Gap of a frustration-free condensate with 4 modes

N bosons with annihilators a, b, c, d have the Hamiltonian H/N, where H = B₁†B₁ + B₂†B₂ + B₃†B₃ + B₄†B₄ and
B₁ = ab − ad
B₂ = ad − d²
B₃ = b² − bc
B₄ = cd − d²
Bound the least nonzero level Δ as N → ∞.

All bounds are rounded outwards (lower ones down, upper ones up). The percentage width comes from the printed bounds.

H is a sum of positive terms hᵢⱼ, one for each pair of particles. On monomials in the creation operators it acts by differentiation, and is an integer matrix. Two particles: H = [[1,−1,0,0], [−1,2,0,−2], [0,0,1,−2], [0,−1,−1,4]] on ab,ad,cd,d²; H = [[2,−1], [−2,1]] on b²,bc; and H = 0 on any other pair. So a pair term has norm at most 5.165.

Upper bounds. A condensate φ on which every B vanishes has zero energy. Move one boson to an eigenvector of the weighted sum of ∇B∇Bᵀ/|φ|². That state is an eigenstate of H/N up to an error of order 1/√N, so each nonzero eigenvalue x is at least Δ. A search for condensates with low x gave these examples. By amplitudes a:b:c:d,
1:0:0:0 has [[0,0,0,0], [0,1,0,−1], [0,0,0,0], [0,−1,0,2]], x²(x² − 3x + 1) = 0, so Δ ≤ (3 − √5)/2 ≤ 0.3820.
0:0:1:0 has [[0,0,0,0], [0,1,0,0], [0,0,0,0], [0,0,0,1]], x²(x − 1)² = 0, so Δ ≤ 1.
6:0:1:0 has [[0,0,0,0], [0,37,0,−36], [0,0,0,0], [0,−36,0,73]]/37, x²(1369x² − 4070x + 1405) = 0, so Δ ≤ (55 − 18√5)/37 ≤ 0.3987.
0:1:1:0 has [[1,0,0,0], [0,1,−1,0], [0,−1,1,0], [0,0,0,1]]/2, x(2x − 1)²(x − 1) = 0, so Δ ≤ 1/2.
1:1:1:1 has [[1,0,0,−1], [0,2,−1,−1], [0,−1,2,−1], [−1,−1,−1,3]]/4, x(4x − 1)(4x − 3)(x − 1) = 0, so Δ ≤ 1/4.

Lower bounds. H² sums products of pair terms that coincide (≥ 0), share one particle (T) or are disjoint (R ≥ 0). If T + tR ≥ κH for n particles and some fixed t, averaging over the n-subsets of N particles gives T + tR(n − 3)/(N − 3) ≥ κH(N − 2)/(n − 2). For large N the left side is at most H², so Δ ≥ κ/(n − 2). For n = 3, κ is the least generalized eigenvalue away from the zero mode. On the classes of connected states on which H acts:
the 13 states connected to a²b: (κ + 1)(κ − 1)(19κ¹⁰ − 382κ⁹ + 2487κ⁸ − 5917κ⁷ + 259κ⁶ + 18277κ⁵ − 20472κ⁴ + 395κ³ + 6128κ² − 914κ − 148) = 0, κ = −1.623
b³,b²c,bc²: H = [[6,−2,0], [−6,4,−2], [0,−2,2]], T = [[30,−14,4], [−42,20,−6], [12,−6,2]], κ² − 6κ + 1 = 0, κ = 3 − 2√2
That proves nothing.
For n = 4, t = 1, κ is the least generalized eigenvalue away from the zero mode. On the classes of connected states on which H acts:
the 26 states connected to a³b: κ = −1.673
b⁴,b³c,b²c²,bc³: H = [[12,−3,0,0], [−12,9,−4,0], [0,−6,6,−3], [0,0,−2,3]], T + R = [[144,−54,12,0], [−216,114,−48,12], [72,−72,48,−18], [0,12,−12,6]], (κ − 6)(κ² − 15κ + 6) = 0, κ = (15 − √201)/2
That proves nothing.

Lower bounds on Δ as n grows. Knabe's version uses only the n-particle gap ε and the pair term's norm, and the other columns are κ/(n − 2):
n | largest matrix | gap ε of H ≥ | Knabe (ε − 5.165)/(n − 2) | t = 0 | t = 1 | t = 100 | seconds
3 | 13 | 0.2765 | none | fails (≈ −1.6) | fails (≈ −1.6) | fails (≈ −1.6) | 0.01
4 | 26 | 0.54 | none | fails (≈ −0.94) | fails (≈ −0.84) | fails (≈ −0.33) | 0.02
5 | 45 | 0.7558 | none | fails (≈ −0.67) | fails (≈ −0.54) | fails (≈ −0.037) | 0.02
7 | 105 | 1.131 | none | fails (≈ −0.42) | fails (≈ −0.27) | 0.154 | 0.05
10 | 265 | 1.754 | none | fails (≈ −0.25) | fails (≈ −0.085) | 0.231 | 0.3

So 0.231 ≤ Δ ≤ 1/4, a width of 7.6% of the upper bound. A worst state (uncertified) at n = 10, t = 100 has mean composition 30:24:25:21%, against 25:25:25:25% for the best condensate above.